Inner projections for two particles on a 3-sphere, with inverse-quartic repulsion

Two spin-½ fermions on the surface of a 3-sphere in ℝ⁴ have H = −½(∇₁² + ∇₂²) + V, with V = 3/r⁴ along the chord r, for unit radius. E is the lowest level of symmetry ¹S, whose states are functions of r alone.

Bounds are rounded outwards (lower ones down, upper ones up). Gaps come from the printed numbers.

Write the state as f(r) times the free state with orbital momenta 0 and 0. On f, H = K + V, and means ⟨…⟩ have the weight r²(4 − r²)^(1/2) on [0, 2]. Here Krᵏ = ¼k(k + 4) rᵏ − k(k + 1) rᵏ⁻², so Kr = −2/r + (5/4)r and Kr² = −6 + 3r². Its levels are 0, 3, 8, … ⟨Krᵏ⟩ = 0 and ⟨r⟩ = μ = (64/15)/π ≈ 1.358122 give ⟨r⁻¹⟩ = (5/8)μ, ⟨r²⟩ = 2, ⟨r³⟩ = (16/7)μ, ⟨r⁴⟩ = 5, ⟨r⁵⟩ = (128/21)μ, ⟨r⁶⟩ = 14, ⟨r⁷⟩ = (4096/231)μ and ⟨r⁸⟩ = 42.

Schwarz's inequality gives V ≥ |g⟩⟨g|/⟨g²/V⟩ for any g. Choosing g = (K − ε)f makes this weaker repulsion solvable: it lifts as many of K's levels above ε as the quadratic form G = ⟨fg⟩ + ⟨g²/V⟩ has negative directions. Try f = 1, with Kf = 0 and 1/V = r⁴/3:
⟨r⁴f²⟩ = ⟨r⁴⟩ = 5.
So G = (5/3)ε² − ε, negative from 0 to 0.600. Hence E ≥ 0.600.

At ε = 1.142, one level must be lifted:
f = 1 − 2.3r − 0.098r²
g = 4.6/r − 0.554 − 0.2484r − 0.182084r²
⟨fg⟩ ≈ ⟨4.6/r − 11.134 + 0.575r + 0.443528r² + 0.443136r³ + 0.0178442r⁴⟩ ≈ −4.0966
⟨g²/V⟩ ≈ ⟨7.05333r² − 1.69893r³ − 0.659455r⁴ − 0.466649r⁵ + 0.0878172r⁶ + 0.0301531r⁷ + 0.0110515r⁸⟩ ≈ 4.0922.
G ≈ −0.0044 < 0, so E ≥ 1.142. Bazley's projection on 1, 2, 4, 8 and 16 of K's eigenfunctions gives 0.600, 1.043, 1.1592, 1.16111 and 1.1620039.

Building f from the first n of 1, r, r², …, with Rayleigh–Ritz in r, r², r³, …, encloses E. Gaps are relative to V's shift of this level, about 1.16.
n | lower | upper | gap | time
2 | 1.140 | 1.200 | 5.2% | 10 ms
3 | 1.142 | 1.170 | 2.4% | 10 ms
4 | 1.155 | 1.169 | 1.2% | 10 ms
6 | 1.16167 | 1.16224 | 0.049% | 20 ms
8 | 1.16190 | 1.16213 | 0.020% | 40 ms
12 | 1.1620024 | 1.1620103 | 0.00068% | 70 ms
16 | 1.16200605 | 1.16200636 | 2.7×10⁻⁵% | 0.11 s
24 | 1.16200621612 | 1.16200621679 | 5.8×10⁻⁸% | 0.27 s
So 1.16200621612 ≤ E ≤ 1.16200621679.